Three bosons on a ring with a lattice of two wells

Three bosons (ħ = m = 1) move in the continuum on a ring of circumference 8, with −4 ≤ x ≤ 4, in the potential v(x) = −0.5 cos(πx/2). They have the softened dipolar repulsion w(r) = 2/(r² + 0.5625)^(3/2) along the chord r = (8/π)|sin(πΔx/8)|. E is the lowest level without flux. What does a flux Φ of half a quantum do?

Bounds, including those on w and one-particle levels, are rounded outwards (lower ones down, upper ones up). Gaps come from the printed numbers.

The lowest one-particle levels are:
Φ | orbital | free wavenumber | energy to first order in v | certified at least
0 | 1 | 0 | 0 + 0 | −0.095
0 | 2, 3 | ±(1/4)π | 0.308 + 0 ± 0.250 | 0.035, 0.530
0 | 4, 5 | ±(1/2)π | 1.234 + 0 ± 0 | 1.216, 1.311
½ | 1, 2 | ±(1/8)π | 0.077 + 0 ± 0 | −0.042, −0.042
Dropping w gives E ≥ −3 × 0.095 = −0.285, and w ≥ w(8/π) ≥ 0.106 for each of three pairs raises that to 0.033.

A preliminary trial state gives E ≤ 1.25. Bazley's inequality w ≥ P[P(w + c)⁻¹P]⁻¹P − c holds for any projection P and shift c > 0. If P keeps the orbital products with energy under the cutoff 1.25 + 3c, all others stay at or above 1.25, and a finite matrix gives the bound. Projected singly, the pairs in the orbitals (1,1,1), even or odd under exchange, would trade means for harmonic means:
pair | number | ⟨w⟩ | 1/⟨1/(w + 0.3)⟩ − 0.3
(1,1) even | 3 | 1.047 | 0.366
First order is about −0.285 + 3 × 1.047 ≈ 2.856. The cutoff 2.15 keeps 20 states and gives 1.186. The best trial state's main configurations in the first eight orbitals have these uncertified weights.
orbitals | energy | in that matrix's lowest state | in the best trial state
(1,1,1) | −3 × 0.095 = −0.285 | 0.6584 | 0.5563
(1,2,2) | −0.095 + 2 × 0.035 = −0.025 | 0.1508 | 0.1531
(1,3,3) | −0.095 + 2 × 0.530 = 0.965 | 0.0683 | 0.0822
(2,2,5) | 2 × 0.035 + 1.311 = 1.381 | 0.0512 | 0.0785
(2,3,4) | 0.035 + 0.530 + 1.216 = 1.781 | 0.0380 | 0.0582
(1,1,5) | −2 × 0.095 + 1.311 = 1.121 | 0.0333 | 0.0386
(1,4,4) | −0.095 + 2 × 1.216 = 2.337 | left out | 0.0155
all others | – | under 0.0005 | 0.0176

Rayleigh–Ritz gives upper bounds, and gaps are relative to w's effect, 1.53.
c | cutoff | states | lower | upper | gap | time
0.3 | 2.15 | 20 | 1.18 | 1.40 | 14% | 20 ms
1 | 4.25 | 55 | 1.2381 | 1.2466 | 0.56% | 30 ms
3 | 10.25 | 168 | 1.24330 | 1.24370 | 0.026% | 40 ms
7 | 22.25 | 508 | 1.243561 | 1.243574 | 0.00085% | 0.11 s
At the fixed cutoff 10.25, c = 0.15 gives 1.24229, c = 1.5 gives 1.24309, c = 3 gives 1.24330 and c = 3.3 gives only the omitted states' 10.25 − 3 × 3.3 = 0.35. Altogether 1.243561 ≤ E ≤ 1.243574.

The same method encloses the other state.
state | bound without w | main orbitals and weight | lower | upper | minus E
lowest level at Φ = ½ | −0.126 | degenerate | 1.451863 | 1.451876 | [0.208289, 0.208315]
The flux raises the ground state by between 0.208289 and 0.208315.

Other repulsions give:
w | ground state at Φ = 0 | at Φ = ½ | shift
0.2/(r² + 0.5625)^(3/2) | [−0.03235, −0.03230] | [0.11135, 0.11140] | [0.14365, 0.14375]
0.5/(r² + 0.5625)^(3/2) | [0.26578, 0.26590] | [0.42339, 0.42352] | [0.15749, 0.15774]
1/(r² + 0.5625)^(3/2) | [0.66334, 0.66349] | [0.84624, 0.84641] | [0.18275, 0.18307]
3/(r² + 0.5625)^(3/2) | [1.69231, 1.69233] | [1.90945, 1.90947] | [0.21712, 0.21716]